Handy–Bessis bounds for the potential −0.5/r − 2r² inside a hard wall at r = 2 (four dimensions, ℓ = 2)

A particle in four dimensions has H = p² + V(r) inside a hard wall at r = 2, with V = −0.5/r − 2r² and ħ = 2m = 1. Its angular momentum is ℓ = 2. Bound the lowest level of this sector, E₀.

Bounds, including derived ones, are rounded outwards (lower ones down, upper ones up). Widths and widening factors come from the printed numbers.

The reduced radial function u obeys −u″ + Uu = Eu, with U = 8.75r⁻² − 0.5r⁻¹ − 2r², and vanishes at the origin like r^(7/2). The lowest state has no node, so μₜ = ∫rᵗ Gu dr, with G = r^(7/2), are the moments of a positive measure. For a test function Gh, (H − E)Gh = GR with
  R = −h″ − 7r⁻¹h′ + (−2r² − 0.5r⁻¹ − E)h.
At E = E₀, ∫GRu dr = −σh(2), where σ = r^(7/2) |u′| at r = 2. Taking h = rᵗ gives
  −2μₜ₊₂ − Eμₜ − 0.5μₜ₋₁ − t(t + 6)μₜ₋₂ + σ·2ᵗ = 0
With μ₀ = 1, in terms of E, μ₁, μ₋₁ and μ₂,
  σ = E + 0.5μ₋₁ + 2μ₂
  μ₃ = −0.25 + E − 0.5Eμ₁ − 3μ₋₁ + 2μ₂
  μ₄ = −8 + 2E − 0.25μ₁ + μ₋₁ + 4μ₂ − 0.5Eμ₂
  μ₅ = 4.125E − 0.5E² − 13.5μ₁ + 0.25E²μ₁ + 2μ₋₁ + 1.5Eμ₋₁ + 7.75μ₂ − Eμ₂

Their Hankel matrix must be positive, also when weighted by 2r⁻¹ − 1. For instance,
  μ₁μ₃ − μ₂² = −0.25μ₁ + Eμ₁ − 0.5Eμ₁² + 2μ₁μ₂ − 3μ₁μ₋₁ − μ₂² ≥ 0
  μ₂μ₄ − μ₃² = (−1 + 8E − 16E² − 4Eμ₁ + 16E²μ₁ − 112μ₂ − 32Eμ₂ − 24μ₋₁ + 96Eμ₋₁ − 4E²μ₁² − 4μ₁μ₂ + 32Eμ₁μ₂ − 48Eμ₁μ₋₁ − 8Eμ₂² + 208μ₂μ₋₁ − 144μ₋₁²)/16 ≥ 0
Where that fails, some h has R > 0 and is not negative at a wall, which the integral above forbids at E₀. At E = 4.5,
  h = r² − 6r + 8.02
  h′ = 2r − 6
  h″ = 2
  R = −2r⁴ + 12r³ − 20.54r² + 26.5r − 49.09 + 37.99r⁻¹
R is positive for 0 < r < 2, with minimum 0.092 at r ≈ 1.45. As h > 0 too, the local energy E + R/h exceeds E, and E₀ > 4.5 (Barta).
At E = 5.5,
  h = r⁴ + 50r³ − 160r² − 95r + 414.2
  h′ = 4r³ + 150r² − 320r − 95
  h″ = 12r² + 300r − 320
  R = −2r⁶ − 100r⁵ + 314.5r⁴ − 85.5r³ − 13.4r² − 747.5r + 329.4 + 457.9r⁻¹
R is positive for 0 < r < 2, with minimum 3.2 at r ≈ 1.45. Also h > 0, so E₀ > 5.5.
At E = 6.1,
  h = r⁴ − 20r³ + 65r² − 38.4r − 39.197
  h′ = 4r³ − 60r² + 130r − 38.4
  h″ = 12r² − 120r + 130
  R = −2r⁶ + 40r⁵ − 136.1r⁴ + 198.3r³ − 348.106r² + 741.74r − 781.6983 + 288.3985r⁻¹
R is positive for 0 < r < 2, with minimum 0.042 at r ≈ 1.68. Here h(2) = 0.003, and h changes sign just inside the wall. Kept only where h < 0, so that hR < 0, the test function is a trial state of energy below E, so E₀ < 6.1.
The table has the best bounds found as more moments are used, each with an exactly checked h. Diagonalization guides the search for E. The interval's width is relative to the first excitation energy in this sector, E₁ − E₀ ≈ 14.3.

moments up to | matrix size | E₀ | width | seconds
r² | 2 | none | — | 0.02
r⁴ | 3 | ≥ 4.9 | — | 0.04
r⁶ | 4 | [5.65, 6.07] | 0.029 | 0.04
r⁸ | 5 | [5.9515, 5.9588] | 5.1×10⁻⁴ | 0.05
r¹⁰ | 6 | [5.95390, 5.95449] | 4.1×10⁻⁵ | 0.06
r¹² | 7 | [5.954036, 5.954062] | 1.8×10⁻⁶ | 0.08
r¹⁴ | 8 | [5.9540537, 5.9540539] | 1.4×10⁻⁸ | 0.1

With moments up to r⁶: leaving out the matrix weighted by 2r⁻¹ − 1 widens the interval to [5.2, 6.32], by a factor of 2.7.

Let E* be the lowest level for ℓ = 3. With test functions r^(9/2) h, and now μₜ = ∫rᵗ r^(9/2) u dr and σ = r^(9/2) |u′| at r = 2,
  R = −h″ − 9r⁻¹h′ + (−2r² − 0.5r⁻¹ − E)h
  −2μₜ₊₂ − Eμₜ − 0.5μₜ₋₁ − t(t + 8)μₜ₋₂ + σ·2ᵗ = 0
  σ = E + 0.5μ₋₁ + 2μ₂
  μ₃ = −0.25 + E − 0.5Eμ₁ − 4μ₋₁ + 2μ₂
  μ₄ = −10 + 2E − 0.25μ₁ + μ₋₁ + 4μ₂ − 0.5Eμ₂
At E = 9,
  h = r² − 4.5r + 5.003
  h′ = 2r − 4.5
  h″ = 2
  R = −2r⁴ + 9r³ − 19.006r² + 40r − 62.777 + 37.9985r⁻¹
R is positive for 0 < r < 2, with minimum 0.041 at r ≈ 1.51. Also h > 0, so E* > 9.
At E = 10,
  h = r⁴ − 7.5r³ + 18r² − 12.8r − 2.3998
  h′ = 4r³ − 22.5r² + 36r − 12.8
  h″ = 12r² − 45r + 36
  R = −2r⁶ + 15r⁵ − 46r⁴ + 100.1r³ − 219.4504r² + 366.5r − 329.602 + 116.3999r⁻¹
R is positive for 0 < r < 2, with minimum 0.0050 at r ≈ 1.70. Here h(2) = 0.0002, and h changes sign just inside the wall, so E* < 10.
Moments up to r¹⁴ put E* in [9.8804014, 9.8804019], and E* − E₀ in [3.9263475, 3.9263482].